The fourth D level of three bosons on a centre of charge 4, by projecting the repulsion

Three identical spinless bosons of unit mass and charge −1 move around a fixed charge Z = 4. In the continuum and in atomic units, H = Σᵢ(pᵢ²/2 − 4/rᵢ) + Σᵢ<ⱼ 1/rᵢⱼ. The sector D has L = 2 and even parity, with multiplets at E₁ ≤ E₂ ≤ …. Enclose E₄.

Bounds and ranges are rounded outwards (lower ends down, upper ends up), with levels without repulsion and the blocks' levels rounded down. The shares kept and each step's gap come from the printed numbers.

Without repulsion the orbitals lie at −8/n², and D begins with 1s²3d at −16.889; 1s²4d at −16.5; 1s²5d at −16.32; 1s²6d at −16.223; 1s²7d at −16.164. So E₄ ≥ −16.223. As Z → ∞ the fourth level becomes 1s²6d. The hydrogenic Slater integrals of 1s²6d, in units of Z, are F⁰ = 5/8 for 1s²; F⁰ = 0.02776, G² = 2.212×10⁻⁴ for 1s6d.

For a projector P on pair functions, Cauchy–Schwarz gives 1/r₁₂ ≥ P(P r₁₂ P)⁻¹P (Bazley). With a single function this replaces ⟨1/r₁₂⟩ by 1/⟨r₁₂⟩. At Z = 4 the three pairs of 1s²6d D are:
pair | number | ⟨1/r₁₂⟩ | ⟨r₁₂⟩ | share kept
1s² S | 1 | F⁰ = 2.500 | 0.5469 | 73%
1s6d D | 2 | F⁰ + G²/5 = 0.1112 | 12.76 | 70%
Summed over pairs, that keeps 1.99 of a repulsion of 2.72.

Let P cover all pairs from 1s, 3d–6d, so that a boson outside this set feels no repulsion. Lower all omitted orbitals of each l to the first of them, written for instance ≥7d (Fox). This comparison Hamiltonian splits into blocks. The inner block, with all three in the set, has 74 states, starting at −14.397, −14.298, −14.239 and −14.000. The others have infinitely degenerate levels. Here are the lowest few, one for each symmetry of the core, which is named by its largest component:
1s² S + ≥7d: −14.172 − 8/49 ≥ −14.336
1s + ≥2p, ≥2p: −8.000 − 8/4 − 8/4 ≥ −12.000
The first undercuts −14.000, so E₄ ≥ −14.336.

Next we add hydrogenic shells or compact orbitals r^(l+j) exp(−8r), j = 0, 1, …, whose one-boson levels are also replaced by lower bounds. Compact (1,1) means one s and one p in all. At each step E₄ lies above the lesser of the two block columns, and below full CI in the same orbitals, all verified in interval arithmetic. Gaps are relative to 2.513, the best CI energy's rise above −16.223, and times leave out the integrals and the other moves.
step | added | states | inner block's fourth level | lowest other block | CI | gap | seconds | other moves tried, and their gaps
1 | 1s, 3d–6d | 74 | −14.000 | S + ≥7d at −14.336 | −13.094 | 49% | 0.06 | –
2 | 7d–8d | 223 | −14.227 | S + ≥9d at −14.271 | −13.553 | 29% | 0.05 | compact (1,1): 35%
3 | compact (1,1) | 270 | −13.918 | S + ≥9d at −13.962 | −13.616 | 14% | 0.05 | 9d–10d: 27%
4 | compact (2,2,1) | 492 | −13.795 | S + ≥9d at −13.839 | −13.679 | 6.4% | 0.05 | 9d–10d: 12%
5 | compact (3,3,2,1) | 936 | −13.758 | S + ≥9d at −13.803 | −13.700 | 4.1% | 0.07 | 9d–10d: 4.9%
6 | 9d–10d | 1510 | −13.759 | S + ≥11d at −13.771 | −13.702 | 2.7% | 0.2 | compact (5,4,3,2): 3.3%
7 | compact (5,4,3,2) | 2590 | −13.746 | S + ≥11d at −13.757 | −13.709 | 1.9% | 0.2 | 11d: 2.3%
8 | compact (7,6,5,4,3) | 7653 | −13.735 | S + ≥11d at −13.746 | −13.710 | 1.4% | 0.5 | 11d: 1.5%
9 | 11d | 8612 | −13.735 | S + ≥12d at −13.735 | −13.710 | 0.99% | 0.6 | –
10 | 4f | 9397 | −13.735 | S + ≥12d at −13.735 | −13.710 | 0.99% | 1.0 | 12d: 0.99%
Step 2 moves the limiting block's ≥7d to ≥9d, worth 8(1/49 − 1/81) = 0.0645, and the bound, now set by S + ≥9d, gains 0.065. Step 6 moves the limiting block's ≥9d to ≥11d, worth 8(1/81 − 1/121) = 0.0326, and the bound, now set by S + ≥11d, gains 0.032. Thus −13.735 ≤ E₄ ≤ −13.710, from step 10.

These diagnostics are uncertified, and use unrounded values. The last CI state's repulsion of 2.30 comes mainly from the pair symmetries below. The fourth column is the share that the projection misses in each step's own CI state. The last is how far the fourth inner level, whichever state that then is, falls if this symmetry's repulsion is dropped.
symmetry | pairs | repulsion | missed at steps 1–10 | fall
S | 1.00 | 2.19 | 27%, 27%, 6.4%, 2.8%, 1.9%, 1.9%, 1.5%, 1.0%, 1.0%, 1.0% | 2.32
D | 2.00 | 0.111 | 25%, 0.79%, 0.79%, 0.77%, 0.72%, 0.32%, 0.29%, 0.21%, 0.21%, 0.19% | 0.166
In all 0.023 is missed, 99% of it in S pairs, against a last gap of 0.025. Traces aside, the CI state (in brackets, the inner block's) has 1.998 (1.998) s, 0.002 (0.002) p and 1.000 (1.000) d bosons, and in unscreened orbitals it includes 60% (59%) 1s²8d, 14% (13%) 1s²6d, 11% (12%) 1s²7d and 9.8% (9.2%) 1s²9d.

The D continuum starts at the lowest S level of two bosons, which a separate calculation puts in [−13.656, −13.655]. So E₄ is bound by 0.054 to 0.080. Step 10's other eigenvalues put E₁ in [−13.903, −13.877], E₂ in [−13.805, −13.779] and E₃ in [−13.759, −13.734]. With the inner block's next level in place of its fourth, the best step gives only E₅ ≥ −13.735, which proves no gap above E₄.

Beyond first order, Δ = E₄ + (73/72)Z² − 0.68061Z lies in [−0.236, −0.210]. Projection and CI at other charges give:
Z = 6 (1s, 3d–9d + 25 compact): E₄ in [−32.670, −32.627], Δ in [−0.254, −0.210]
Z = 10 (1s, 3d–8d + 25 compact): E₄ in [−94.884, −94.784], Δ in [−0.302, −0.201]